Quantum bond vibrations in a C₁₄H₁₂ skeleton with one six-membered ring and one seven-membered ring

In a Su–Schrieffer–Heeger model without Coulomb terms, 14 π electrons in all, each of spin ½, move on 14 carbon atoms, bonded along 1–2–3–4–5–6–7–8–9–10–11–12–13–3, 5–11, 10–14. The one-electron matrix h has −t on each of the 15 bonds, and each t is the coordinate of its own untruncated oscillator, with the potential (t − 1)²/κ and the quantum ω. In units of an unstrained bond's hopping, κ = 0.4 and ω = 0.2. Enclose the ground energy E, counted from the free oscillators' zero-point energy.

Bounds are rounded outwards (lower ones down, upper ones up), and both terms of a bond's energy are rounded so as to lower it. The tables' gaps come from the printed numbers.

At t = 1, det(x + h) = (x − 1)(x + 1)(x¹² − 14x¹⁰ + 71x⁸ − 160x⁶ − 2x⁵ + 155x⁴ + 8x³ − 51x² − 4x + 4). The occupied Hückel levels are −2.369, −1.891, −1.541, −1.395, −1.000, −0.672, −0.276, which give −18.288. A Lewis structure that doubles 1–2, 3–13, 4–5, 6–7, 8–9, 10–14, 11–12, at t = 1.4, gives E ≤ −7·2.4 = −16.8.

At any geometry the electrons' energy is at least −tr|X|, with X = h − μ, and tr|X| ≤ tr(A + XA⁻¹X)/2 for every matrix A > 0. That is quadratic in the t's, so H lies above a set of softened harmonic oscillators. For μ = 0 and a diagonal A, each atom adds −A/2. A bond gains −ct², with c the mean of 1/A on its two atoms, and its ground energy is −c/(1 − κc) + (ω/2)(√(1 − κc) − 1).
A = 1.9, as in McClelland's bound, gives E ≥ −14·0.95 − 15(0.6667 + 0.0112) = −23.4685. Better, take A = 1.3 on the two atoms with one bond, 1.8 on the eight atoms with two bonds and 2.2 on the four atoms with three bonds:
one bond of type 1–2: c = 155/234, 1 − κc = 86/117, energy −0.9012 − 0.0143
one bond of type 1–3: c = 175/286, 1 − κc = 108/143, energy −0.8102 − 0.0131
four bonds of type 2–2: c = 5/9, 1 − κc = 7/9, energy −0.7143 − 0.0119
seven bonds of type 2–3: c = 50/99, 1 − κc = 79/99, energy −0.633 − 0.0107
two bonds of type 3–3: c = 5/11, 1 − κc = 9/11, energy −0.5556 − 0.0096
So E ≥ −(2·1.3 + 8·1.8 + 4·2.2)/2 − 1·0.9155 − 1·0.8233 − 4·0.7262 − 7·0.6437 − 2·0.5652 = −23.1799.

From above, relaxing the bonds to t = 1 + κp, with p the bond order, moves the levels to −2.90, −2.34, −1.92, −1.75, −1.28, −0.92, −0.43, at an elastic cost of 2.409. From the unrounded levels, that determinant gives E ≤ −20.673, and mixing in states with one phonon and one electron–hole pair gives E ≤ −20.729 (20 ms). The unrounded levels' HOMO–LUMO gap goes from 0.714 to 1.060. The tables give upper minus lower bound relative to the upper bound's gain over Hückel, here 2.441. The choice A = |X|, with μ at the Fermi level, makes the inequality exact at one geometry. At the relaxed one its diagonal is 1.27, 1.69, 1.96, 1.57, 1.95, 1.56, 1.63, 1.63, 1.55, 1.99, 1.88, 1.66, 1.62, 1.12. The first two rows are worked above, and each later bound is a separate certificate with a full matrix A.
A | E ≥ | gap
a number | −23.4685 | 112%
by number of bonds | −23.1799 | 100%
|X| with every t ≈ 1.24 | −21.041 | 13%
|X| at the relaxed geometry | −20.936 | 8.5%
optimized (30 ms) | −20.930 | 8.2%

At the relaxed geometry the comparison potential touches the true one and is convex, so for classical nuclei that geometry is the global minimum (to 10⁻⁶ in energy). The optimized A leaves frequencies of 0.74, 0.75, 0.78, 0.80, 0.80, 0.81, 0.83, 0.84, 0.84, 0.86, 0.87, 0.88, 0.89, 0.90, 0.90 times ω. Against the determinant it loses 0.257, 1.7% of that in the potential's minimum and 98.3% in zero-point energy, while the phonon admixture gains 0.056. Uncertified:
bonds | Hückel p | relaxed t | mean t in the lower bound
1–2 | 0.91 | 1.37 | 1.37
2–3 | 0.41 | 1.15 | 1.15
3–4, 11–12 | 0.62 | 1.25 | 1.25
3–13 | 0.59 | 1.24 | 1.24
4–5 | 0.61 | 1.25 | 1.24
5–6 | 0.46 | 1.17 | 1.17
5–11 | 0.54 | 1.22 | 1.22
6–7 | 0.77 | 1.33 | 1.31
7–8 | 0.52 | 1.19 | 1.19
8–9 | 0.77 | 1.33 | 1.32
9–10 | 0.45 | 1.16 | 1.17
10–11 | 0.39 | 1.14 | 1.14
10–14 | 0.79 | 1.33 | 1.32
12–13 | 0.69 | 1.27 | 1.27

one change | range of relaxed t | E ≥, relaxed A | E ≥, optimized A | E ≤ | gap
ω = 0.03 | as above | −20.713 | −20.713 | −20.682 | 1.3%
ω = 0.3 | as above | −21.067 | −21.055 | −20.754 | 12%
ω = 0.5 | as above | −21.329 | −21.299 | −20.798 | 20%
ω = 1 | as above | −21.985 | −21.881 | −20.887 | 38%
κ = 0.1 | 1.04 to 1.09 | −18.955 | −18.954 | −18.896 | 9.5%
κ = 0.2 | 1.07 to 1.18 | −19.618 | −19.616 | −19.506 | 9.0%
κ = 0.3 | 1.11 to 1.28 | −20.278 | −20.274 | −20.117 | 8.6%
κ = 1.2 | 1.36 to 2.14 | −26.160 | −26.145 | −25.694 | 6.1%
κ = 1.5 | 1.42 to 2.44 | −28.119 | −28.102 | −27.585 | 5.6%